Building the Kantorovich potential of three electrons on 6 sites of a triangular lattice

A finite lattice model has three electrons, at most one per site. Along two unit vectors at 60°, the sites are A (3,0), B (3,1), C (2,2), D (3,2), E (2,3), F (0,4):

    A
     B
    C D
     E
  F

The Coulomb pair energy 100/r is rounded to w = 100, 58, 50, 38, 33, 28 at squared distances r² = 1, 3, 4, 7, 9, 13. The mean occupations are ρ = A 0.4, B 0.3, C 0.4, D 0.7, E 0.7, F 0.5. A plan is a mixture of configurations (lists of occupied sites) with these means, and V is the least mean repulsion of any plan. No quantum state with these occupations has less.

The pair energies are
    B   C   D   E  F
A 100  58  50  38 28
B     100 100  58 33
C         100 100 50
D             100 38
E                 58

Given any potential u on the sites, call a configuration's repulsion minus its sum of u its net energy. If c is the lowest of the 20 net energies, averaging gives V ≥ c + Σ u_i ρ_i. Start from the Hartree potential Σ_{j≠i} w_ij ρ_j, rounded: u = A 129, B 207, C 218, D 179, E 172, F 108. The lowest is BCF, with c = 183 − 207 − 218 − 108 = −350, so V ≥ −350 + 500.6 = 150.6.

If every lowest configuration has at most k electrons in a set S, but ρ(S) > k, raising u on S by δ gains δ(ρ(S) − k), until a fuller configuration ties. Each step scans many sets for an S with a large gain. It lists the configurations that are lowest, then one that ties with them soonest and its present net energy.
1. S = ADE has ρ = 1.8 but gets none from BCF. BCE has 1 there, at 258 − 207 − 218 − 172 = −339, so δ = 11. Now u = (140, 207, 218, 190, 183, 108), c = −350, V ≥ 170.4.
2. S = DE has ρ = 1.4 but gets at most 1 from BCE, BCF. ADE has 2 there, at 188 − 140 − 190 − 183 = −325, so δ = 25. Now u = (140, 207, 218, 215, 208, 108), c = −375, V ≥ 180.4.
3. S = CDEF has ρ = 2.3 but gets 2 from ADE, BCE. CDF has 3 there, at 188 − 218 − 215 − 108 = −353, so δ = 22. Now u = (140, 207, 240, 237, 230, 130), c = −419, V ≥ 187.
4. S = EF has ρ = 1.2 but gets 1 from ADE, BCE, CDF. BEF has 2 there, at 149 − 207 − 230 − 130 = −418, so δ = 1. Now u = (140, 207, 240, 237, 231, 131), c = −420, V ≥ 187.2.

The lowest configurations can now be mixed into ρ, and such a plan attains the bound:
probability | configuration | repulsion | sum of u
0.4 | ADE | 50 + 38 + 100 = 188 | 608
0.3 | CDF | 100 + 50 + 38 = 188 | 608
0.2 | BEF | 58 + 33 + 58 = 149 | 569
0.1 | BCE | 100 + 58 + 100 = 258 | 678
Hence V = 0.4·188 + 0.3·188 + 0.2·149 + 0.1·258 = 187.2, which is 63.05 below the mean field, Σ_{i<j} w_ij ρ_i ρ_j = 250.25. Relative to that 63.05, the gap was 58% initially, 27% after step 1, 11% after step 2 and 0.32% after step 3.